Sturmian bounds for H₆⁵⁺ as a piece of the square lattice

Nuclei 1–6, each of charge 1, are fixed in the xy plane at (0,0), (0,1), (1,1), (2,0), (2,1) and (3,1), in units of 1.5. An electron in ℝ³, at distances r₁, …, r₆ from them, has H = −½Δ − 1/r₁ − … − 1/r₆ in atomic units. We enclose its ground energy E.

Bounds are rounded outwards (lower ones down, upper ones up), and the ratios Mv/v up for E's lower bound and down for its upper one. Gaps and percentages of −E come from the printed bounds.

The point group is Cs, and no two sites are equivalent. The table gives the distances Rᵢⱼ, the potential of the other charges Zⱼ, and ⟨H⟩ (rounded up) in each nucleus's own 1s orbital. Distances, overlaps and matrices are shown rounded, but used unrounded.
site | to 1 | to 2 | to 3 | to 4 | to 5 | to 6 | Σ Zⱼ/Rᵢⱼ | 1s energy
1 | 0 | 1.5 | 2.12 | 3 | 3.35 | 4.74 | 1.98 | −2.37
2 | 1.5 | 0 | 1.5 | 3.35 | 3 | 4.5 | 2.19 | −2.51
3 | 2.12 | 1.5 | 0 | 2.12 | 1.5 | 3 | 2.61 | −2.89
4 | 3 | 3.35 | 2.12 | 0 | 1.5 | 2.12 | 2.24 | −2.61
5 | 3.35 | 3 | 1.5 | 1.5 | 0 | 1.5 | 2.63 | −2.87
6 | 4.74 | 4.5 | 3 | 2.12 | 1.5 | 0 | 1.90 | −2.29
Site 3 gives E ≤ −2.89, and merging all 6 units of charge gives E ≥ −18.

In the inner product of −½Δ + k²/2, k/rᵢ = Σₙ Pᵢₙ/n, where Pᵢₙ projects on the n² Sturmians of shell n about site i (hydrogen orbitals, all with exponent k). So H ≥ −k²/2 exactly when K = Σ ZᵢPᵢₙ/n is at most k (Birman–Schwinger). Past shell N, replacing 1/n by 1/(N+1) raises K and gives a lower bound on E, while replacing it by 0 gives an upper bound. As Σₙ Pᵢₙ = 1, either leaves a finite matrix.

For N = 1, K ≤ 3 + ½Σ ZᵢPᵢ₁, and that sum's nonzero eigenvalues are those of Mᵢⱼ = S(Rᵢⱼ)Zⱼ, with the overlap S(R) = (1+kR)e^(−kR). For a positive v, the top one lies between the least and greatest (Mv)ᵢ/vᵢ (Collatz–Wielandt). At k = 3.6, S(1.5) = 0.029, S(2.12) = 0.0042 and the rest are under 0.0005. Here are M and a v:
M | 1 | 2 | 3 | 4 | 5 | 6 | v | Mv/v
1 | 1 | 0.029 | 0.004 | <0.001 | <0.001 | <0.001 | 1 | 1.034
2 | 0.029 | 1 | 0.029 | <0.001 | <0.001 | <0.001 | 1 | 1.059
3 | 0.004 | 0.029 | 1 | 0.004 | 0.029 | <0.001 | 1 | 1.067
4 | <0.001 | <0.001 | 0.004 | 1 | 0.029 | 0.004 | 1 | 1.038
5 | <0.001 | <0.001 | 0.029 | 0.029 | 1 | 0.029 | 1 | 1.088
6 | <0.001 | <0.001 | <0.001 | 0.004 | 0.029 | 1 | 1 | 1.034
So K ≤ 3 + 1.088/2 ≤ 3.6, and E ≥ −6.48.
For the upper bound, K ≥ Σ ZᵢPᵢ₁. At k = 1.65, S(1.5) = 0.292, S(2.12) = 0.136, S(3) = 0.042, S(3.35) = 0.026, S(4.5) = 0.0050 and S(4.74) = 0.0035. Here are M and a v:
M | 1 | 2 | 3 | 4 | 5 | 6 | v | Mv/v
1 | 1 | 0.292 | 0.136 | 0.042 | 0.026 | 0.004 | 2 | 1.828
2 | 0.292 | 1 | 0.292 | 0.026 | 0.042 | 0.005 | 3 | 1.670
3 | 0.136 | 0.292 | 1 | 0.136 | 0.292 | 0.042 | 4 | 1.702
4 | 0.042 | 0.026 | 0.136 | 1 | 0.292 | 0.136 | 3 | 1.715
5 | 0.026 | 0.042 | 0.292 | 0.292 | 1 | 0.292 | 4 | 1.702
6 | 0.004 | 0.005 | 0.042 | 0.136 | 0.292 | 1 | 2 | 1.884
So K reaches 1.670 ≥ 1.65, and E ≤ −1.36125.

More shells, with k tuned, give these bounds in interval arithmetic. Only functions invariant under Cs are needed, as the ground state is positive.
N | functions | tail 6/(N+1) | lower | upper | gap/(−E) | time
1 | 6 | 3 | −6.24 | −1.42 | 150% | 30 ms
2 | 24 | 2 | −4.00 | −2.09 | 59% | 20 ms
3 | 60 | 3/2 | −3.46 | −2.62 | 26% | 30 ms
4 | 120 | 6/5 | −3.31 | −2.95 | 11% | 30 ms
6 | 336 | 6/7 | −3.241 | −3.176 | 2.0% | 90 ms
8 | 720 | 2/3 | −3.230 | −3.208 | 0.68% | 0.4 s
11 | 1716 | 1/2 | −3.2255 | −3.2175 | 0.25% | 2.8 s
From N = 6 to 11 the gap falls like N^−3.5. The upper bound passes site 3's −2.89 by N = 4. An uncertified Ritz calculation in 294 Gaussians gives −3.2225.

A cut only misprices the weight beyond it. Here, uncertified, are the N = 11 trial state's weights ⟨Pᵢₙ⟩ in percent, the Gaussians' ⟨1/rᵢ⟩ = −∂E/∂Zᵢ, and the same derivative of the N = 2 lower bound.
site | n=1 | 2 | 3 | 4 | 5 | 6 | n>6 | ⟨1/rᵢ⟩ | at N=2
1 | 2.5 | 8.1 | 19.0 | 26.6 | 22.6 | 11.7 | 9.5 | 0.428 | 0.856
2 | 6.0 | 13.9 | 22.6 | 23.8 | 17.6 | 9.0 | 7.1 | 0.511 | 0.962
3 | 33.4 | 32.0 | 22.8 | 8.5 | 1.8 | 0.5 | 1.0 | 0.945 | 1.25
4 | 13.6 | 27.4 | 32.4 | 16.9 | 5.5 | 1.9 | 2.3 | 0.696 | 1.06
5 | 34.6 | 33.4 | 19.7 | 7.3 | 3.1 | 0.8 | 1.1 | 0.962 | 1.45
6 | 3.6 | 12.3 | 25.9 | 27.1 | 15.5 | 7.3 | 8.3 | 0.481 | 0.943
So ⟨−½Δ⟩ ≈ −3.223 + 0.428 + 0.511 + 0.945 + 0.696 + 0.962 + 0.481 ≈ 0.80. Cutting only some sites from 8 shells to 2 drops the lower bound from −3.230 to −3.411 for {1} (5.6% of −E), −3.384 for {2} (4.8%), −3.383 for {6} (4.8%), −3.295 for {4} (2.0%), −3.263 for {5} (1.0%) and −3.257 for {3} (0.84%).

Multiplying every length by t, at N = 8, with the nuclear repulsion U ≥ 6.776/t:
t | E | gap/(−E) | E + U at least
0.25 | [−8.2023, −8.1947] | 0.093% | 18.9
0.5 | [−5.313, −5.301] | 0.23% | 8.23
0.75 | [−3.993, −3.977] | 0.40% | 5.04
1 | [−3.230, −3.208] | 0.69% | 3.54
1.25 | [−2.731, −2.701] | 1.1% | 2.68
1.5 | [−2.380, −2.340] | 1.7% | 2.13
2 | [−1.923, −1.852] | 3.8% | 1.46
E rises with t (Lieb–Simon), so each row's lower bound holds out to the next, starting from −18 at t = 0. That keeps E + U above hydrogen's −0.5 for all t ≤ 2.